A moment hierarchy for spins 1/2 on a polyhedron of 18 triangles and 6 quadrilaterals

All 17 sites have spin s = 1/2. H = Σ J Sᵢ·Sⱼ over 39 bonds:
J = 1 on the path 1–2–…–17, 1–4, 1–10, 2–4, 2–7, 2–8, 2–9, 3–6, 4–6, 4–10, 5–10, 6–11, 6–16, 7–16, 8–13, 8–14, 8–15, 9–12, 10–12, 11–16, 12–14, 12–17, 14–16, 14–17
It has 131,072 states and 12 site symmetries. Enclose its ground-state energy E₀.

Bounds are rounded outwards (lower ones down, upper ones up). Gaps and percentages come from the printed bounds.

Luttinger–Tisza. As a matrix, J + diag(μ) ⪰ 0 for μ = 2 on {1,3,5,13,15,17}, 3 on {2,6,8,10,12,16}, 1.5 on {4,14} and 4 on {7,9,11}. Then H + ½Σ μSᵢ² is a sum of squares, and E₀ ≥ −½Σ μ s(s+1) = −½(6×2×0.75 + 6×3×0.75 + 2×1.5×0.75 + 3×4×0.75) ≥ −16.8750. With s² instead, unentangled states have ⟨H⟩ ≥ −5.6250.

Or split H into solvable pieces and their symmetry images, and add up the minima. S(A) sums the spins on the sites A:
  0.5 S₂·S(1,3,7,9) ≥ −0.5×(1/2)×(2 + 1) = −0.75 [6 images]
  0.25 S(1,2,4)² ≥ 0.25×(1/2)×(3/2) = 0.1875 [12 images]
  0.25 S(2,7,8)² ≥ 0.25×(1/2)×(3/2) = 0.1875; likewise S(2,8,9)², S(6,7,16)², S(6,11,16)², S(9,10,12)² and S(10,11,12)²
Pairs in several pieces get their full J: 2×0.5 = 1 on 1–2, 1–4, 2–4, 2–7, 2–8 (and pairs equivalent by symmetry). Subtract the squares' s(s+1) terms, 13.5×0.75 = 10.125. So E₀ ≥ −6×0.75 + 12×0.1875 + 6×0.1875 − 10.125 = −11.25. Luttinger–Tisza's optimum would make 0.5 S₂·S(1,3,7,9) ≈ −1.41, below its minimum.

Singlets on 2–9, 3–6, 4–5, 7–16, 8–15, 10–11, 12–17, 13–14 give E₀ ≤ −8×0.75 = −6.

Matrix-product states of spin 1/2 keeping 10, 30 and 100 multiplets (0.9 s) certify E₀ ≤ −9.1318, −9.1482 and −9.1483. From below, minimize ⟨H⟩ over moments that obey ⟨O†O⟩ ≥ 0 for O in a growing span of operators, and two commutator conditions that any ground state meets. Quadratics are Sᵢ·Sⱼ, Sᵢ×Sⱼ and the symmetric traceless tensors SᵢᵃSⱼᵇ. Gaps are relative to the best trial energy, −9.1483:
  the identity and the 17 spins, which is Luttinger–Tisza with the best μ (21 moments, <0.1 s): E₀ ≥ −16.8750, gap 84%
  + quadratics on the 39 bonds (187 moments, 0.2 s): E₀ ≥ −9.7757, gap 6.9%
  + quadratics on 108 pairs within distance 2 (683 moments, 1 s): E₀ ≥ −9.4859, gap 3.7%
  + quadratics on all 136 pairs (704 moments, 0.9 s): E₀ ≥ −9.4146, gap 2.9%
  + ⟨[H, Sᵢ·Sⱼ×Sₖ]⟩ = 0 (704 moments, 2 s): E₀ ≥ −9.3836, gap 2.6%
  + ⟨[O†, [H, O]]⟩ ≥ 0 (704 moments, 5 s): E₀ ≥ −9.3300, gap 2.0%
So −0.54883 ≤ E₀/17 ≤ −0.53813. Entanglement gains at least −5.625 + 9.1483 = 3.5233, and the enclosure's width, 0.1817, is 5.2% of that.

The quadratics gain 7.4604 in reaching −9.4146. That bound falls to −9.5202 (1% of the gain lost) without Sᵢ·Sⱼ, falls to −9.5096 (1% of the gain lost) without Sᵢ×Sⱼ and falls to −9.4213 (under 1% of the gain lost) without the tensors.

Uncertified mean ⟨Sᵢ·Sⱼ⟩ in the last relaxation (trial state in brackets), for 54 of the 136 pairs:
  distance 1: −0.348 (−0.348) on 12 pairs like 1–2, −0.370 (−0.395) on 6 pairs like 1–4, 0.090 (0.133) on 6 pairs like 2–4, −0.315 (−0.313) on 12 pairs like 2–7, 0.100 (0.122) on 3 pairs like 2–8
  distance 2: 0.205 (0.210) on 6 pairs like 1–3, −0.121 (−0.143) on 6 pairs like 1–6
  distance 3: 0.003 (0.031) on 3 pairs like 1–13
The pieces' gap of 23% arises as the trial state's unrounded correlations give 0.5 S₂·S(1,3,7,9) ≈ −0.66 against −0.75, 0.25 S(1,2,4)² ≈ 0.26 against 0.1875 and 0.25 S(2,7,8)² ≈ 0.31 against 0.1875.

With ⟨H⟩ at most the trial energy, quadratics and commutators certify that in any ground state ⟨Sᵢ·Sⱼ⟩, averaged over the 6 pairs like 2–4, is in [−0.116, 0.187], which leaves its sign open. Likewise S(S+1) ≤ 3.4, so the total spin is 1/2.